Electrons at fillings 1/5, 1/3 and 1/2 of a Landau level that is 75% n = 1 and 25% n = 0, with bare Coulomb repulsion

Spin-polarized electrons on the infinite plane are confined to a Landau level that is 75% n = 1 and 25% n = 0, with ν particles per flux quantum. Lengths are in magnetic lengths ℓ, and energies in e²/ℓ. The pair potential is v(r) = 1/r, with transform v̂(k) = 2π/k. The level's form factor is F = 1 − (3/8)x, with x = k². We bound ε, the least interaction energy per particle less the uniform mean field, in this projected model.

Bounds are rounded outwards: lower ones and their terms down, and upper ones (the trial states' energies) up. Gaps and percentages come from the printed numbers.

The guiding centres Rⱼ have a structure factor s = ⟨|Σⱼ exp(ik·Rⱼ)|²⟩/N ≥ 0, averaged over angles and without the mean density's peak. Write x = k² and [f] = ∫s f exp(−x/2) dx. A particle has on average aₘ = 2ν − 2(−1)ᵐ + [Lₘ] ≥ 0 partners of relative angular momentum m, with Laguerre's Lₘ(x). The statistics make aₘ = 0 for even m. With U = (1 − (3/8)x)²/(2√x), ε = ε₀ + [U]/2, where ε₀ = −½∫U exp(−x/2) dx = −0.42104, rounded down. Since s ≥ 0, any W ≤ U has [W] ≤ [U]. A certificate is a W whose moment the constraints bound from below. Interval arithmetic proves each inequality for all x > 0.

Those are the pair constraints. For three-fermion operators O, ⟨O†O + OO†⟩ ≥ 0 gives matrix conditions on the same unknowns. T2 is for a pair with odd m and a hole with angular momentum j about it, up to some m + j. Its diagonal is aₘ/4 + [ψ] ≥ 1, where ψ = 2(i!/(i + l)!) xˡ Lᵢ⁽ˡ⁾(x)² exp(−x/2), i = min(m, j) and l = |m − j|. T1 is for three particles, up to some total angular momentum, and starts with 3a₁ + a₃ ≥ 16 − 16/(3ν).

ν = 1/5.
W = 0.21L₀ + 0.101L₁ + 0.083L₂ + 0.017L₃ = 0.411 − 0.318x + 0.134x²/2 − 0.017x³/6 ≤ U

x | 0.5 | 1 | 1.8 | 4 | 7.6 | 10 | 15
U | 0.4668 | 0.1953 | 0.0394 | 0.0625 | 0.6207 | 1.196 | 2.762
W | 0.2684 | 0.1572 | 0.0392 | 0.0297 | 0.6204 | 1.098 | 1.154

So [W] = 0.35 − 0.822ν + 0.101a₁ + 0.017a₃, and ε ≥ −0.42104 + 0.09280 = −0.32824.

ν = 1/3. Use T2 for m = 1 and j = 2, with ψ = x(2 − x)² exp(−x/2). The optimum with pair constraints alone violates it, with a₁/4 + [ψ] = 0.851.
W = 0.1458L₀ + 0.0667L₁ + 0.0569L₂ + 0.0047L₃ + 0.0216ψ = 0.2741 − 0.1946x + 0.071x²/2 − 0.0047x³/6 + 0.0216ψ ≤ U

x | 0.5 | 1 | 2.4 | 4 | 5.8 | 12.6
U | 0.4668 | 0.1953 | 0.0032 | 0.0625 | 0.2866 | 1.955
W | 0.2045 | 0.1273 | 0.0032 | 0.0603 | 0.2863 | 1.947

So [W] = 0.2842 − 0.5482ν + 0.0613a₁ + 0.0047a₃ + 0.0216(a₁/4 + [ψ] − 1), and ε ≥ −0.42104 + 0.05073 = −0.37031.

ν = 1/2. Use T2 for m = 1 and j = 3, with ψ = (1/3)x²(3 − x)² exp(−x/2). The optimum with pair constraints alone violates it, with a₁/4 + [ψ] = 0.798.
W = 0.0756L₀ + 0.028925L₁ + 0.044L₂ + 0.0086L₃ + 0.0125ψ = 0.157125 − 0.142725x + 0.0698x²/2 − 0.0086x³/6 + 0.0125ψ ≤ U

x | 0.5 | 1 | 2 | 3.2 | 5 | 7 | 10 | 15
U | 0.4668 | 0.1953 | 0.0221 | 0.0112 | 0.1712 | 0.4990 | 1.196 | 2.762
W | 0.0994 | 0.0580 | 0.0059 | 0.0112 | 0.1710 | 0.4752 | 0.9241 | 1.106

So [W] ≥ 0.06539 + 0.0125(a₁/4 + [ψ] − 1) + 0.0086(3a₁ + a₃ − 16/3), and ε ≥ −0.42104 + 0.03269 = −0.38835.

Upper bounds come from Hartree–Fock states. Uniform occupation gives νε₀, and each density wave adds its direct energy less its exchange.

State | ν = 1/5 | ν = 1/3 | ν = 1/2
uniform occupation | −0.0842 | −0.1403 | −0.2105
stripes | −0.2563 (period 5.1) | −0.3030 (period 4.5) | −0.3373 (period 4.4)
triangular Wigner crystal | −0.2972 | −0.3298 | −0.3448
triangular crystal of 2-particle bubbles | −0.2160 | −0.2991 | −0.3423
triangular crystal of 3-particle bubbles | – | −0.2545 | −0.3286

Optimized lower bounds follow, first from the pair constraints up to a given m, and last with one group of them left out.

Constraints | ν = 1/5 | ν = 1/3 | ν = 1/2 | Time
s ≥ 0 alone | −0.4211 | −0.4211 | −0.4211 | –
m ≤ 1 | −0.4201 | −0.4211 | −0.4211 | 0.07 s
m ≤ 3 | −0.3281 | −0.3735 | −0.3956 | 0.07 s
m ≤ 5 | −0.3176 | −0.3735 | −0.3907 | 0.08 s
m ≤ 7 | −0.3160 | −0.3735 | −0.3905 | 0.1 s
m ≤ 11 | −0.3160 | −0.3716 | −0.3902 | 0.1 s
m ≤ 15 | −0.3158 | −0.3708 | −0.3902 | 0.2 s
m ≤ 19 | −0.3156 | −0.3707 | −0.3901 | 0.2 s
pairs and T1 to 15 | −0.3156 | −0.3707 | −0.3794 | 0.3 s
pairs and T2 to 4 | −0.3156 | −0.3685 | −0.3889 | 0.2 s
pairs and T2 to 10 | −0.3151 | −0.3595 | −0.3777 | 0.4 s
pairs and T1 to 15 and T2 to 16 | −0.3136 | −0.3577 | −0.3759 | 1.4 s
m ≤ 19 without the statistics' zeros | −0.3157 | −0.3729 | −0.3935 | –
m ≤ 19 without aₘ ≥ 0 | −0.3721 | −0.3803 | −0.3905 | –

With gaps relative to the best trial state's gain over uniform occupation:
At ν = 1/5, −0.3136 ≤ ε ≤ −0.2972 (7.7%); T1 and T2 close 11% of the gap that pairs leave.
At ν = 1/3, −0.3577 ≤ ε ≤ −0.3298 (15%); T1 and T2 close 32% of the gap that pairs leave.
At ν = 1/2, −0.3759 ≤ ε ≤ −0.3448 (23%); T1 and T2 close 31% of the gap that pairs leave.

The first amplitudes at the relaxations' optima are uncertified, and 0 means under 0.0005.

m | 1 | 3 | 5 | 7
pseudopotential Vₘ | 0.469 | 0.304 | 0.228 | 0.191
ν = 1/5: aₘ with pair constraints | 0 | 0 | 0 | 0.83
with T1 and T2 | 0 | 0 | 0.33 | 1.18
in the best trial state | 0.01 | 0.17 | 0.71 | 1.38
ν = 1/3: aₘ with pair constraints | 0 | 0.38 | 4.96 | 0.89
with T1 and T2 | 0 | 1.46 | 2.40 | 1.28
in the best trial state | 0.28 | 1.40 | 2.08 | 1.52
ν = 1/2: aₘ with pair constraints | 0.30 | 3.86 | 2.96 | 0
with T1 and T2 | 0.72 | 3.16 | 2.02 | 1.29
in the best trial state | 1.18 | 2.57 | 1.99 | 1.50